Hydrogen in a hard sphere with an electric field

In atomic units and without spin, H = ½p² − 1/r + 0.08z in the continuum ball r < 6, with ψ = 0 at its wall. Enclose E, the lowest level with L_z = 0. Levels are counted within that sector.

Bounds are rounded outwards (lower ones and floors down, upper ones up). Gaps come from the printed numbers.

Split off U = 0.08z, which is at least −0.48 in the ball. The rest separates, and local energies bound its first levels:
level | orbital | at least | with U = −0.48
1 | 1s | −0.4993 | −0.9793
2 | 2p | −0.0556 | −0.5356
3 | 2s | 0.0127 | −0.4673
4 | 3d | 0.1803 | −0.2997
5 | 4f | 0.4215 | −0.0585

Try f = (6 − r)Y(0, 0), where Y(ℓ, m) are normalized spherical harmonics with Condon–Shortley signs.
  zY(0, 0) = r[(√3/3)Y(1, 0)], and ⟨r⟩ = 3.
With ⟨½p²⟩ = 5/36 and ⟨1/r⟩ = 5/12, E ≤ 5/36 − 5/12 ≤ −0.2777, and the variance is 0.1068. Temple's bound E ≥ ⟨H⟩ − variance/(ρ − ⟨H⟩) needs a floor ρ under level 2 but above ⟨H⟩, and −0.5356 is too low.

To raise it, replace U by sU − 0.48(1 − s), so that every level rises with s. A floor ρ for one level then stays valid at larger s. There, each negative root of (H − ρ)v = μ(H − ρ)²v in a basis gives a floor ρ + 1/μ for one of the levels below (Lehmann). With 105 polynomials, and each s chosen beforehand from their Ritz values:
s | floor used | new floors, from level 1 | seconds, given the matrices
0.5 | −0.0585 for level 5 | −0.7426, −0.3467, −0.1994, −0.0706 | 0.005
0.7 | −0.0706 for level 4 | −0.6499, −0.2838, −0.0941 | 0.005
1 | −0.0941 for level 3 | −0.5134, −0.1944 | 0.004
With ρ = −0.1944 as the floor for level 2, the single function f gives about −0.27778 − 0.1068/0.08338, so E ≥ −1.6. Four orthogonal functions, each normalized, do better:
function | row of H | row of H² | coefficient
(6 − r)Y(0, 0) | −0.2778, 0.2205, 0.1481, 0 | 0.1840, −0.1080, −0.0216, 0.0454 | 10
(6 − r)(r − 3)Y(0, 0) | 0.2205, 0, 0.0980, 0.1265 | −0.1080, 0.3173, 0.0626, 0.1286 | −1
r(6 − r)Y(1, 0) | 0.1481, 0.0980, 0, 0.1721 | −0.0216, 0.0626, 0.1008, 0.1941 | −6
r(6 − r)(r − 15/4)Y(1, 0) | 0, 0.1265, 0.1721, 0.5333 | 0.0454, 0.1286, 0.1941, 0.8361 | 1
That mixture has ⟨H⟩ ≈ −50.5709/138 ≈ −0.3665, ⟨H²⟩ ≈ 27.007/138 ≈ 0.1957 and variance 0.0614, so −0.73 ≤ E ≤ −0.36.

Lehmann's lower bound is Temple's for the best mixture. Here it and Ritz's upper bound use polynomials in r, x, y and z that vanish at the wall, and Δ ≈ 0.319 is the distance to level 2.
degree | functions | Lehmann from −0.1944 | Ritz | gap/Δ | seconds, given the matrices
1 | 1 | −1.6 | −0.2 | 4.4 | 0.003
2 | 3 | −0.80 | −0.41 | 1.2 | 0.004
3 | 6 | −0.66 | −0.48 | 0.56 | 0.004
4 | 10 | −0.555 | −0.509 | 0.14 | 0.004
5 | 15 | −0.5199 | −0.5129 | 0.022 | 0.004
7 | 28 | −0.513365 | −0.513307 | 1.8e-4 | 0.004
9 | 45 | −0.51330919 | −0.51330906 | 4.1e-7 | 0.005
The first floor, −0.5356, is below E itself.

The best function has ⟨z⟩ ≈ −0.380 (f has 0), and its largest weights are 0.96611 on Y(0, 0), 0.03270 on Y(1, 0), 0.00115 on Y(2, 0), 3.2e-5 on Y(3, 0) and 6.3e-7 on Y(4, 0) (uncertified).

Scaling the applied field:
factor | steps in s | level 2's floor before | after | lower | upper
0.1 | 1 | −0.1036 | −0.0586 | −0.499408 | −0.499407
0.3 | 1 | −0.1996 | −0.0781 | −0.500454 | −0.500453
0.7 | 2 | −0.3916 | −0.1398 | −0.505877 | −0.505876
1 | 3 | −0.5356 | −0.1944 | −0.513310 | −0.513309
1.3 | 3 | −0.6796 | −0.2708 | −0.524481 | −0.524480